A strict-correlation bound on the ground state of five electrons hopping on 10 sites in a row

A finite lattice model has five spin-polarized electrons, at most one per site. The sites are at A 0, B 1, C 2, D 3, E 4, F 5, G 6, H 7, J 8, K 9. The softened Coulomb pair energy 180/(r + 1) is rounded to w = 90, 60, 45, 36, 30, 26, 23, 20, 18 at distances r = 1, 2, 3, 4, 5, 6, 7, 8, 9. A uniform field, adding 27 per unit of the first coordinate, gives the rounded site energies v = A 0, B 27, C 54, D 81, E 108, F 135, G 162, H 189, J 216, K 243. With n_i counting the particles on site i, the Hamiltonian is Ĥ = T + Σ v_i n_i + W, where W is the total repulsion and T hops with amplitude −t = −10 along the bonds AB, BC, CD, DE, EF, FG, GH, HJ, JK. E₀ is its lowest eigenvalue.

Bounds are rounded outwards (lower ones down, upper ones up). Gaps come from the printed numbers.

The pair energies are
   B  C  D  E  F  G  H  J  K
A 90 60 45 36 30 26 23 20 18
B    90 60 45 36 30 26 23 20
C       90 60 45 36 30 26 23
D          90 60 45 36 30 26
E             90 60 45 36 30
F                90 60 45 36
G                   90 60 45
H                      90 60
J                         90

Upper bounds. Without hopping, the best configuration (list of occupied sites) is ABCEH, with repulsion 90 + 60 + 36 + 23 + 90 + 45 + 26 + 60 + 30 + 45 = 505 and site energy 378, so E₀ ≤ 883. A trial vector from diagonalizing 252 states gives E₀ ≤ 855.92, with ⟨n⟩ = A 1.00, B 0.99, C 0.77, D 0.30, E 0.64, F 0.29, G 0.23, H 0.50, J 0.24, K 0.03 (rounding makes them total 4.99). Gaps are relative to the 27.08 that hopping gains.

Lower bounds. For any potential u, Ĥ = (T + Σ (v_i + u_i) n_i) + (W − Σ u_i n_i). The first part describes free fermions, and is at least the sum of its lowest filled levels, which are rounded down here. The second is classical, and is at least its minimum over the 252 configurations.
1. Take u = 0. The filled levels sum to −3.49 + 26.78 + 53.99 + 80.99 + 107.99 = 266.26. The classical minimum is 385, at ACEHK (tied with ACFHK). So E₀ ≥ 651.26 (gap 756%).
2. Take u = −v, which leaves bare hopping. The filled levels sum to −19.19 − 16.83 − 13.10 − 8.31 − 2.85 = −60.28. The classical minimum is 505 + 378 = 883, at ABCEH. So E₀ ≥ 822.72 (gap 123%).
3. Take the mean field of the trial occupations, Σ_{j≠i} w_ij ⟨n_j⟩, rounded and shifted: u = (48, 88, 103, 130, 71, 83, 67, 18, 14, 0). The filled levels sum to 46.52 + 114.12 + 157.35 + 174.28 + 199.46 = 691.73. The classical minimum is 414 − 348 = 66, at ACDGK. So E₀ ≥ 757.73 (gap 363%).
4. Maximize over u, which is Kohn–Sham theory with the strictly correlated functional, and round: u = (104, 155, 167, 147, 111, 92, 73, 45, 18, 0). The filled levels sum to 102.72 + 180.67 + 206.60 + 216.07 + 219.73 = 925.79. The classical minimum is 533 − 610 = −77, at ABCEG (tied with ABCEH, ABDFH, ABDFJ, ABDFK, ACDFJ, ACDFK, ACDGK and BCDGK). So E₀ ≥ 848.79 (gap 26%).

Before u is rounded, mixtures of the free ground states and of the classical minima share one density, A 1.00, B 0.98, C 0.62, D 0.39, E 0.61, F 0.39, G 0.25, H 0.39, J 0.31, K 0.05 (uncertified; rounding makes them total 4.99). The determinant of the filled levels is itself a trial state, with energy at most 860.5. The gap of 7.13 has two sources: the trial vector lies 2.10 above step 4's sum of levels and 5.03 above its classical minimum. Eight of the vector's likeliest configurations are
configuration | repulsion W | Σu | W − Σu above its minimum | probability
ABCEH | 505 | 582 | 0 | 0.267
ABCEG | 533 | 610 | 0 | 0.140
ABCEJ | 486 | 555 | 8 | 0.099
ABCFH | 490 | 563 | 4 | 0.089
ABDEH | 496 | 562 | 11 | 0.060
ABCFJ | 465 | 536 | 6 | 0.054
ABDFH | 466 | 543 | 0 | 0.052
ABDFJ | 439 | 516 | 0 | 0.040

Changing the hopping, with u optimized anew and each gap relative to that hopping's gain:
t | E₀ ≥, with u = 0 | E₀ ≥, best u | E₀ ≤ | gap
2 | 654.8 | 879.13 | 880.40 | 49%
5 | 654.0 | 868.76 | 872.92 | 41%
10 | 651.2 | 848.79 | 855.92 | 26%
20 | 640.1 | 805.39 | 814.84 | 14%
50 | 562.7 | 657.14 | 670.54 | 6.3%
200 | −244.3 | −200.31 | −180.80 | 1.8%